Band bottom of a hexagonal array of quantum dots with space group P6₃

A particle in the infinite continuum has H = −∇²/(4π²) + V. The cell is spanned by two unit vectors 120° apart and a perpendicular one of length 0.8. With centres in fractional coordinates, V = −10 in balls of radius 0.13 centred at (1/3, 2/3, 1/4) and (2/3, 1/3, 3/4); V = −10 in balls of radius 0.1 centred at (0.05, 0.55, 2/3), (0.45, 1/2, 2/3), (1/2, 0.05, 1/6), (1/2, 0.95, 2/3), (0.55, 1/2, 1/6) and (0.95, 0.45, 1/6); and V = 0 elsewhere. Bound its least energy E₀.

Bounds are rounded outwards (lower ones down, upper ones up), and each term in a sum's upper bound is rounded up. Percentage widths come from the printed numbers.

The balls fill f = 2×(4π/3)×0.13³/(0.8×√3/2) ≈ 0.026566 and 6×(4π/3)×0.1³/(0.8×√3/2) ≈ 0.036276 of the cell. So ⟨V⟩ ≈ −0.6284, its variance is σ² ≈ 5.889, and −10 ≤ E₀ ≤ −0.62. Wave vectors are listed in the reciprocal basis, so exp(2πi G·r) is periodic for integers G = (h, j, l), and |G|² = (4/3)[h² + hj + j² + 1.171875l²]. The ground state is periodic, and every wave but the constant has kinetic energy t = |G|² ≥ 4/3. Temple's bound fails, since 4/3 − 10 doesn't exceed ⟨V⟩. Capping all those t at 4/3 lowers H to 4/3 + V minus 4/3 times the projector on the constant. So E is a lower bound if 4/3 + V − E is positive, with harmonic mean at least 4/3. At E = −8.77 that mean is 1/(0.026566/(4/3 − 1.23) + 0.036276/(4/3 − 1.23) + 0.937158/(4/3 + 8.77)) ≈ 1.427.

The Fourier coefficients are V(G) = Σ V f F S, where F = 3(sin x − x cos x)/x³ at x = 2π|G| × radius, and S is the mean of exp(−2πi G·r) over the centres. Let w sum |V(G)|² over a set of equivalent G, so that by Parseval the w total σ². Among the first shells, it vanishes for (0, 0, 1). Off the constant, H ≥ t − 10, so by the Schur complement any E below −26/3 with Σ w/(t − 10 − E) ≤ ⟨V⟩ − E is a lower bound. Try E = −8.72, with F and w calculated from unrounded values:

G | count | t | x | F | S | w | w/(t − 1.28) ≤
(1, 0, 0) | 6 | 4/3 | 0.94, 0.73 | 0.914, 0.948 | −0.5, −0.333 | 0.3343 | 6.269
(1, 0, 1) | 12 | 139/48 | 1.39, 1.07 | 0.820, 0.890 | −0.866, 0.178 + 0.103i | 0.219 | 0.136
(1, 1, 0) | 6 | 4 | 1.63, 1.26 | 0.757, 0.851 | 1, −0.270 | 0.0835 | 0.031
(2, 0, 0) | 6 | 16/3 | 1.89, 1.45 | 0.687, 0.805 | −0.5, 0.873 | 0.160 | 0.040
(1, 1, 1) | 12 | 5.5625 | 1.93, 1.48 | 0.675, 0.797 | 0, −0.170 − 0.098i | 0.0385 | 0.009
(0, 0, 2) | 2 | 6.25 | 2.04, 1.57 | 0.641, 0.774 | −1, −0.5 − 0.866i | 0.3112 | 0.063
(2, 0, 1) | 12 | 331/48 | 2.14, 1.65 | 0.609, 0.753 | 0.866, 0 | 0.236 | 0.043

The remaining 4.5065, or 77% of σ², has t ≥ 91/12 and adds at most 0.715. The total, 7.306, is under ⟨V⟩ − E ≥ 8.091, so E₀ ≥ −8.72, which beats −8.77.

Now keep all waves below t = Λ, and write [g] for a function's matrix in them. Schur's bound subtracts ([V²] − [V]²)/(Λ − 10 − E) from [V]. Capping the kinetic energy at Λ replaces [V] by [1/(Λ + V − E)]⁻¹ − Λ + E, since a positive g is at least [1/g]⁻¹. Either way, E is a lower bound if t plus that matrix has no eigenvalue below E.

waves | Λ | Ritz (upper) | Schur | capped | width/(⟨V⟩ − E₀) | time
1 | 4/3 | −0.62 | −9.35 | −8.77 | 335% | 5 ms
21 | 4 | −1.03 | −8.24 | −6.63 | 230% | 7 ms
47 | 6.90 | −1.30 | −6.99 | −5.02 | 153% | 18 ms
149 | 14.1 | −2.54 | −4.46 | −3.64 | 45% | 82 ms
393 | 26.9 | −3.03 | −3.36 | −3.28 | 10% | 0.8 s
977 | 148/3 | −3.06 | −3.19 | −3.18 | 4.9% | 11 s

So −3.18 ≤ E₀ ≤ −3.06. The table's percentages take ⟨V⟩ − E₀ as 2.4316. From 149 waves on, the width falls about as Λ^−1.8. The Ritz state has kinetic energy 3.7, and 66% and 1.8% of its weight in the two sets of balls, which fill 2.7% and 3.6%.

Second-order perturbation theory has Σw/t ≈ 0.251 + 0.076 + 0.021 + 0.030 + 0.007 + 0.050 + 0.034, plus at most 0.595. Its energy, in [−1.70, −1.09], is provably too high.

At other strengths:

V scaled by | ⟨V⟩ | capped, one wave | E₀ from 393 waves
−1 | 0.63 | 0.07 | [0.273, 0.290]
0.25 | −0.16 | −1.33 | [−0.223, −0.215]
1 | −0.63 | −8.77 | [−3.28, −3.03]
4 | −2.51 | −38.76 | [−30.8, −28.7]